Ground-state energy in 11 dimensions of matter with the Gaussian core exp(−2r²)

Identical classical particles lie in 11 dimensions at mean density 1, with the pair energy v(r) = exp(−2r²). Bound e₀, the infimum of the energy per particle e over all periodic configurations, with any cell and any number of particles in it.

Bounds are rounded outwards (lower ones down, upper ones up). Gaps come from the printed bounds, and shares of the slack are rounded so that they add up.

Write v = s + w with s ≥ 0 and ŵ ≥ 0. This Gaussian has v̂(0) = (π/2)^(11/2) = 11.99, more than v(0) = 1, so take w = v and s = 0. Poisson summation gives
e = b + ½ Σ n s(r) + ½ Σ m ŵ(k),
where n is the mean number of partners at distance r, m ≥ 0 is the Bragg intensity at |k| > 0 (1 for each reciprocal vector of a lattice), and transforms use exp(−2πik·x). Both sums are nonnegative, as in Onsager's argument, so e₀ ≥ b = [ŵ(0) − w(0)]/2 ≈ (11.985587 − 1)/2, which rounds down to 5.492793.

The lowest six of 10 crystals, with the nonzero sum taken over all shells and its tail bounded:
crystal | first two r (n) | first two k (m) | ½ Σ m ŵ | e, at most
A₁₁⁺³ | 1.396 (132), 1.612 (990) | 1.433 (132), 1.52 (440) | 0.06254 | 5.5554
A₁₁⁺⁴ | 1.433 (132), 1.52 (440) | 1.396 (132), 1.612 (990) | 0.06894 | 5.5618
D₁₁⁺ | 1.414 (220), 1.658 (1024) | 1.414 (220), 1.658 (1024) | 0.07612 | 5.5690
A₁₁⁺² | 1.345 (132), 1.648 (924) | 1.357 (132), 1.487 (132) | 0.10723 | 5.6001
A₁₁⁺⁶ | 1.357 (132), 1.487 (132) | 1.345 (132), 1.648 (924) | 0.1133 | 5.6061
D₁₁* | 1.065 (22), 1.506 (220) | 1.328 (220), 1.878 (5302) | 0.2203 | 5.7131

The sums can't both be small. For any radial Schwartz function g, Σ n g(r) − Σ m ĝ(k) = ĝ(0) − g(0), so g ≤ s and ĝ ≥ −ŵ give Cohn and Kumar's bound e₀ ≥ b + [ĝ(0) − g(0)]/2. One shell, the same in r and k, satisfies this identity for every cubic in x = πr² times e⁻ˣ if 8x² − 90x + 195 = 0 and n = m = eˣ/((4/11)x − 1). The larger root is x = 8.320, so r = 1.6274 and n = 2028. A cubic can thus gain at most (2028/2)(0 + 2.527×10⁻⁵), which rounds up to 0.0257. With x = πr² and y = πk², the transform takes x, x², x³ times e⁻ˣ to 5.5 − y, 35.75 − 13y + y², 268.125 − 146.25y + 22.5y² − y³ times e⁻ʸ. So
g = (−0.126 − 0.038x + 0.0151x² − 0.00105x³) e⁻ˣ has
ĝ = (−0.07670625 − 0.0047375y − 0.008525y² + 0.00105y³) e⁻ʸ.
Interval arithmetic proves both inequalities for this pair, which gains 0.024646875: e₀ ≥ 5.517.

Optimized polynomials, verified in the same way. Gaps are relative to the correlation energy, 0.4374, by which the upper bound undercuts the 5.9928 of uncorrelated particles. The shells (uncertified) are the first with a weight over 0.001 in the relaxed optimum, the cheapest n, m ≥ 0 that obey Poisson's formula to that degree. No configuration need have them.
degree | r (n) | k (m) | lower bound | gap | seconds
3 | 1.627 (2028) | 1.627 (2028) | 5.5184 | 8.5% | 0.05
7 | 1.567 (1186), 2.191 (3.42×10⁴) | 1.567 (1186), 2.191 (3.42×10⁴) | 5.5317 | 5.4% | 0.06
11 | 1.553 (1038), 2.119 (2.03×10⁴) | 1.552 (1038), 2.12 (2.03×10⁴) | 5.5353 | 4.6% | 0.07
19 | 1.548 (991), 2.093 (1.65×10⁴) | 1.548 (991), 2.093 (1.65×10⁴) | 5.5366 | 4.3% | 0.1
31 | 1.547 (986), 2.089 (1.60×10⁴) | 1.547 (986), 2.089 (1.60×10⁴) | 5.5367 | 4.3% | 0.2
So 5.5367 ≤ e₀ ≤ 5.5554.

On the A₁₁⁺³ crystal, the slack n (s − g)/2 or m (ŵ + ĝ)/2 of the last g is shared as 27.9% at r = 1.396, 6.4% at r = 1.612, 3.2% at r = 1.974, 35.2% at k = 1.433, 2.8% at k = 1.52, 20.2% at k = 1.755 and 4.3% farther out.